Quantum Max Cut on a graph with 7 vertices and 11 edges

On 7 qubits, hᵢⱼ = (1 − SWAPᵢⱼ)/2 projects on a singlet. Bound the top eigenvalue λ of Σ hᵢⱼ over the 11 edges 1–2, 1–4, 2–3, 2–4, 2–5, 2–7, 3–4, 4–5, 4–6, 4–7, 6–7.

Bounds are rounded outwards (lower ones down, upper ones up). Percentages come from the printed bounds, and the share of λ that the matching achieves is rounded down.

Any state's score bounds λ from below. A maximum cut, {1,3,5,6,7} | {2,4}, misses 2–4, 6–7, and scores 9/2 as a product state. Singlets on the matching 1–4, 2–5, 6–7 leave 1/4 on the other edges, and score 3 + 8/4 = 5.

From above, a star of d edges has Σh ≤ (d+1)/2, so the positive parts of 2⟨h⟩ − 1 form a fractional matching. Its dual, yᵢ + yⱼ ≥ 1 with y = 1 on {2,4,7} (0 elsewhere), gives λ ≤ (11 + 3)/2 = 7.

Squares of Hermitian operators are nonnegative, and expand by h² = h and {hᵢⱼ, hᵢₖ} = (hᵢⱼ + hᵢₖ − hⱼₖ)/2.
  (8 − 3(h₁₂ + h₂₃ + h₂₄ + h₂₅ + h₂₇))² = 64 − 21(h₁₂ + h₂₃ + h₂₄ + h₂₅ + h₂₇) − 4.5(h₁₃ + h₁₄ + h₁₅ + h₁₇ + h₃₄ + h₃₅ + h₃₇ + h₄₅ + h₄₇ + h₅₇), weight 4
  (2 − (h₁₄ + h₃₄ + h₄₅))² = 4 − 2(h₁₄ + h₃₄ + h₄₅) − 0.5(h₁₃ + h₁₅ + h₃₅), weight 33
  (3 − 2(h₄₆ + h₄₇ + h₆₇))² = 9 − 6(h₄₆ + h₄₇ + h₆₇), weight 14
The weighted sum is ≥ 0, with constant 4×64 + 33×4 + 14×9 = 514. Dropping non-edges, each coefficient of −h should reach 84:
  1–2, 2–3, 2–5: 4×21 = 84
  1–4, 3–4, 4–5: 4×4.5 + 33×2 = 84
  2–4: 4×21 = 84
  2–7: 4×21 = 84
  4–6: 14×6 = 84
  4–7: 4×4.5 + 14×6 = 102
  6–7: 14×6 = 84
So λ ≤ 514/84 < 6.1191.

Diagonalization certifies 5.84699 ≤ λ ≤ 5.84700. Measured from the lower end, the stars are 20% off and these squares 4.7%. At level k of a hierarchy, a semidefinite program finds the best sum of squares of degree-k polynomials in Paulis or swaps:
  Pauli level 1 (11 moments): λ ≤ 8.2769, 42% off
  swap level 1 (42 moments): λ ≤ 5.8505, 0.060% off
  Pauli level 2 (42 moments): λ ≤ 5.8481, 0.019% off
  swap level 2 (67 moments, 0.4 s): λ ≤ 5.84700, <0.001% off

Uncertified ⟨h⟩ at swap level 1 (in brackets, the top eigenstate), for one edge of each symmetry class: 0.65 (0.65) on 1–2, 0.66 (0.66) on 1–4, 0.01 (0.004) on 2–4, 0.46 (0.45) on 2–7, 0.14 (0.13) on 4–6, 0.37 (0.37) on 4–7, 0.94 (0.94) on 6–7.

Total spin 7/2 scores 0. For each lower total spin S, the top eigenvalue, and its bound from swap level 1 with ⟨hS²⟩ = S(S+1)⟨h⟩ imposed:
  S = 5/2, irrep [6,1], dimension 7 − 1 = 6: 3.5; bound 3.501
  S = 3/2, irrep [5,2], dimension 21 − 7 = 14: x/2 ≈ 5.543, where x³ − 26x² + 220x − 606 = 0; bound 5.544
  S = 1/2, irrep [4,3], dimension 35 − 21 = 14: x/2 ≈ 5.847, where x³ − 27x² + 235x − 655 = 0; bound 5.848
Only S = 1/2 has a bound reaching λ.

By the printed squares alone, the matching achieves 5/6.1191 ≥ 81.7% of λ.